Enclosing the natural occupation numbers of H₂AlOH

H₂AlOH has a symmetric H₂Al–O unit in the yz plane, with z pointing from Al to O, and H′ turned about z by τ from the +y side. It has Al–H = 1.58 Å, Al–O = 1.71 Å, O–H′ = 0.96 Å, ∠HAlO = 118°, ∠AlOH′ = 126° and τ = 0°. Ĥ is the Coulomb Hamiltonian of 8 electrons (16 more are frozen) in 8 orbitals: 8a′² 9a′² 2a″² 10a′² of Hartree–Fock (RHF) in cc-pVDZ, and the span of their 4 most occupied MP2 natural virtuals. Its rounded integrals define a finite-basis problem, not the continuum one. Energies are in mEh, with totals counted from E(RHF) = −318.564 Eh. The Fock levels are 8a′ −547 (46% on O), 9a′ −492 (43% on O), 2a″ −490 (94% on O), 10a′ −425 (68% on H), 11a′ 423 (53% on Al), 12a′ 624, 3a″ 745 and 13a′ 954. Percentages are uncertified weights of orbitals on sets of like atoms and, below, of vectors in excitations i → a of the RHF determinant (only the largest are listed).

ψ is the lowest of 924 ¹A′ states (in Cs), and n₁ ≥ … ≥ n₈ are the eigenvalues of its spin-summed one-electron density matrix. Given sharp floors L under its energy and β under the next level, bound them from the energies E and occupations of trial states φ: the normalized Møller–Plesset wavefunctions through a given order. Bounds are rounded outwards. Widths are taken from the printed bounds; other table entries, intermediate steps and diagnostics use unrounded values.

As an exception, sums of occupations come from their rounded bounds. The margin (±) from Weyl's inequality is rounded up.

The second ¹A′ level (87% 10a′ → 11a′), rounded down, is β = 544. A verified Cholesky factorization of Ĥ − β plus a rank-one term proves that only ψ lies below it (this step needs the whole matrix, and is not timed below). A converged Temple bound gives L ≈ −66.426. By Eckart, the angle between φ and ψ has sin²θ ≤ (E − L)/(β − L). Half of any orbital's occupation is a probability, sin²α, and no measurement separates two states by more than their angle, so α moves by at most θ. By min–max this holds for each n_k.

Order 2 lies 0.68160 above L, so θ ≤ arcsin √(0.68160/610.426) ≈ 0.03343. Its n₅ = 0.0207 has α = 0.1020, so ψ's lies between 2 sin²(0.1020 − θ) and 2 sin²(0.1020 + θ), in [0.009, 0.037]. Its n₄ = 1.9810 has α = 1.4731, so ψ's lies between 2 sin²(1.4731 − θ) and 2 sin²(1.4731 + θ), in [1.965, 1.992]. Weyl's inequality with the trace distance gives only n₅ = 0.0207 ± 0.0669, which does not even prove it positive. The last column divides by the uncertified true n₅ = 0.0264.
φ | dimension | ms to find φ | E − L | θ ≤ | true θ (uncertified) | n₄ of φ | of ψ | n₅ of φ | of ψ | width/n₅
RHF | 1 | <0.1 | 66.4 | 0.337 | 0.20 | 2 | [1.782, 2] | 0 | [0, 0.218] | 8.3
order 1 | 87 | 1 | 5.23 | 0.0927 | 0.060 | 1.9855 | [1.937, 2] | 0.0146 | [0, 0.063] | 2.4
order 2 | 625 | 2 | 0.682 | 0.0335 | 0.022 | 1.9810 | [1.965, 1.992] | 0.0207 | [0.009, 0.037] | 1.1
order 3 | 913 | 2 | 0.0980 | 0.0127 | 0.0081 | 1.9787 | [1.973, 1.984] | 0.0242 | [0.018, 0.031] | 0.49
order 4 | 924 | 3 | 0.0143 | 0.00485 | 0.0031 | 1.9775 | [1.9753, 1.9795] | 0.0256 | [0.0234, 0.0279] | 0.17
order 6 | 924 | 4 | 0.000332 | 0.000738 | 0.00047 | 1.9768 | [1.97645, 1.97710] | 0.0263 | [0.02596, 0.02664] | 0.026

With order 6's θ ≤ 0.000738:
occupation | φ's natural orbital | in φ | α | in ψ
n₁ | 91% 8a′ | 1.98641 | 1.48828 | [1.98616, 1.98666]
n₂ | 92% 9a′ | 1.98149 | 1.47444 | [1.98120, 1.98177]
n₃ | 100% 2a″ | 1.97952 | 1.46944 | [1.97922, 1.97982]
n₄ | 99% 10a′ | 1.97678 | 1.46283 | [1.97645, 1.97710]
n₅ | 93% 11a′ | 0.02630 | 0.11493 | [0.02596, 0.02664]
n₆ | 100% 3a″ | 0.02059 | 0.10164 | [0.02029, 0.02089]
n₇ | 59% 12a′ | 0.01855 | 0.09646 | [0.01826, 0.01884]
n₈ | 58% 13a′ | 0.01036 | 0.07205 | [0.01015, 0.01058]

The weak occupations, from n₅ on, add up to [0.0746, 0.0770], while 8 less the others gives [0.0746, 0.0770]. Between 0.02 and 1.98, a common rule for choosing active orbitals, lie n₃ to n₆, and provably no others. Lowering L by 0.1 would widen n₅ to [0.020, 0.033], by 1 to [0.011, 0.048] and by 10 to [0, 0.116].

Varying Al–H, with new orbitals, order 6 gives:
Al–H | E − L | β − L | θ ≤ | n₄ of φ | of ψ | n₅ of φ | of ψ
1.40 Å | 0.000116 | 708 | 0.000406 | 1.9796 (2a″) | [1.97939, 1.97973] | 0.0205 (3a″) | [0.02037, 0.02071]
1.58 Å | 0.000332 | 610 | 0.000738 | 1.9768 (10a′) | [1.97645, 1.97710] | 0.0263 (11a′) | [0.02596, 0.02664]
1.80 Å | 0.00141 | 497 | 0.00169 | 1.9613 (10a′) | [1.9603, 1.9623] | 0.0445 (11a′) | [0.0434, 0.0455]
2.10 Å | 0.00833 | 335 | 0.00499 | 1.9233 (10a′) | [1.9194, 1.9272] | 0.0880 (11a′) | [0.0839, 0.0922]
2.50 Å | 0.0999 | 170 | 0.0243 | 1.8079 (10a′) | [1.778, 1.836] | 0.2134 (11a′) | [0.184, 0.245]

So n₅ rises at each step from 1.40 Å to 2.50 Å.